The head of the 2 ← 0 band of ⁷⁵As³⁷Cl

For the ³Σ⁻ state of ⁷⁵As³⁷Cl, with electron spin ignored, let ρ = r/(2.165 Å) > 0 be the scaled bond length and z = 1 − 1/ρ. At rotational quantum number J, in cm⁻¹,

H_J = 0.1453(−d²/dρ² + J(J + 1)/ρ²) + V, V = 303400z² − 362000z³ − 359000z⁴ − 1130000z⁵ + 22000000z⁶.

The constant B = 0.1453 belongs to the reduced mass 24.753 u. V was fitted to CCSD(T)/def2-TZVPP energies from 1.96 to 2.48 Å (rms error 2 cm⁻¹ about its unrounded minimum) and made to keep a single well outside that range; the rounded numbers define H_J.

Its eigenvalues are E(v, J), v = 0, 1, …. The R branch has lines R(J) = E(2, J + 1) − E(0, J). Find a J at which they stop rising and turn back, and prove it. All claims are about this model, not about experiment.

Bounds, including derived ones, are rounded outwards (lower ones down, upper ones up). Widths come from the rounded bounds, not all of which are printed.

An uncertified grid solution has rotational constants B₀ = 0.144968 and B₂ = 0.143625. With m = J + 1 the lines are then near 830.44 + 0.288593m − 0.001343m², highest at J ≈ 106.4. The centrifugal term −4Dm³, with D = 0.1453²/303400 = 6.96×10⁻⁸, moves this to 103.1, and the grid's own lines peak at J = 102. A proof needs opposite signs for

R(102) − R(101) = E(2, 103) − E(2, 102) − E(0, 102) + E(0, 101),
R(103) − R(102) = E(2, 104) − E(2, 103) − E(0, 103) + E(0, 102).

Upper bounds alone decide neither. Sharp lower bounds up to v = 2 need a rough one on v = 3. Sturm's theorem gives V ≥ 242000z² on z < 1. This Kratzer potential has the exact levels 242000·(1 − g/n²), with g = 242000/0.1453 = 1665519.61 and n = v + ½ + √(g + (J + ½)²). Hence E(3, 101) ≥ 2782.9 (n = 1298.035386), E(3, 102) ≥ 2812 (n = 1298.114176), E(3, 103) ≥ 2841.3 (n = 1298.193734) and E(3, 104) ≥ 2870.9 (n = 1298.274059).

At J = 103, the 3 functions ρ^(1423 + k) exp(−1410ρ), k = 0, 1, 2, have Ritz values θ = 1754.454, 2164.120, 2570.716, rounded up. The residuals (H − θᵢ)φᵢ of the Ritz vectors have the Gram matrix

G ≈ [36.429, −14.884, 9.2082; −14.884, 143.03, −47.872; 9.2082, −47.872, 351.78].

The distances to 2841.3 are d = 1086.8, 677.18, 270.58. Lehmann's lower bounds are the eigenvalues of the matrix form of Temple's formula,

θᵢδᵢⱼ − Gᵢⱼ/√(dᵢdⱼ) ≈ [1754.420, 0.017, −0.017; 0.017, 2163.908, 0.112; −0.017, 0.112, 2569.415],

namely E(0, 103) ≥ 1754.420, E(1, 103) ≥ 2163.907 and E(2, 103) ≥ 2569.415.

The table's first two rows take their upper bounds from ρ^1423 to ρ^1425, times exp(−1410ρ), and each later row adds one power at either end. Widths of enclosures are relative to 2B = 0.2906, the spacing of lines near the band's origin. Bounds that are not printed are kept to 7 decimals. Lehmann's times leave out optimizing the Kratzer potential and the exponents.

lower bounds | width of E(0, 103) | width of E(2, 103) | R(102) − R(101) | R(103) − R(102) | time
Kratzer | 7670% | 33800% | [−121, 121] | [−121, 121] | 300 ms
Lehmann, 3 functions | 12% | 448% | [−1.4, 1.4] | [−1.4, 1.4] | 20 ms
Lehmann, 5 functions | 0.0038% | 429% | [−1.3, 1.3] | [−1.3, 1.3] | 20 ms
Lehmann, 7 functions | 6.9×10⁻⁵% | 0.37% | [0.0012, 0.0034] | [−0.0017, 0.0005] | 30 ms
Lehmann, 9 functions | 3.4×10⁻⁵% | 0.0093% | [0.002280, 0.002332] | [−0.000649, −0.000591] | 40 ms
Lehmann, 11 functions | 3.4×10⁻⁵% | 0.00014% | [0.0023070, 0.0023080] | [−0.0006197, −0.0006187] | 40 ms

Both signs are first decided with 9 functions. The last row gives

J | E(0, J) | E(2, J + 1) | R(J)
101 | [1695.5899575, 1695.5899576] | [2541.1507526, 2541.1507530] | [845.5607950, 845.5607955]
102 | [1724.8668095, 1724.8668096] | [2570.4299121, 2570.4299125] | [845.5631025, 845.5631030]
103 | [1754.4247782, 1754.4247783] | [2599.9872616, 2599.9872620] | [845.5624833, 845.5624838]

So the R branch of ⁷⁵As³⁷Cl turns back at J = 102, about 15.1 cm⁻¹ above the band's origin. The rigid estimate 106.4 is 4 lines too late, and the corrected one, 103.1, is 1 line too late.

Gaps and ratios use the printed bounds unless stated. Intermediate decimals and uncertified values are each rounded from full precision, but the formula for the lines and both estimates of J use the printed constants.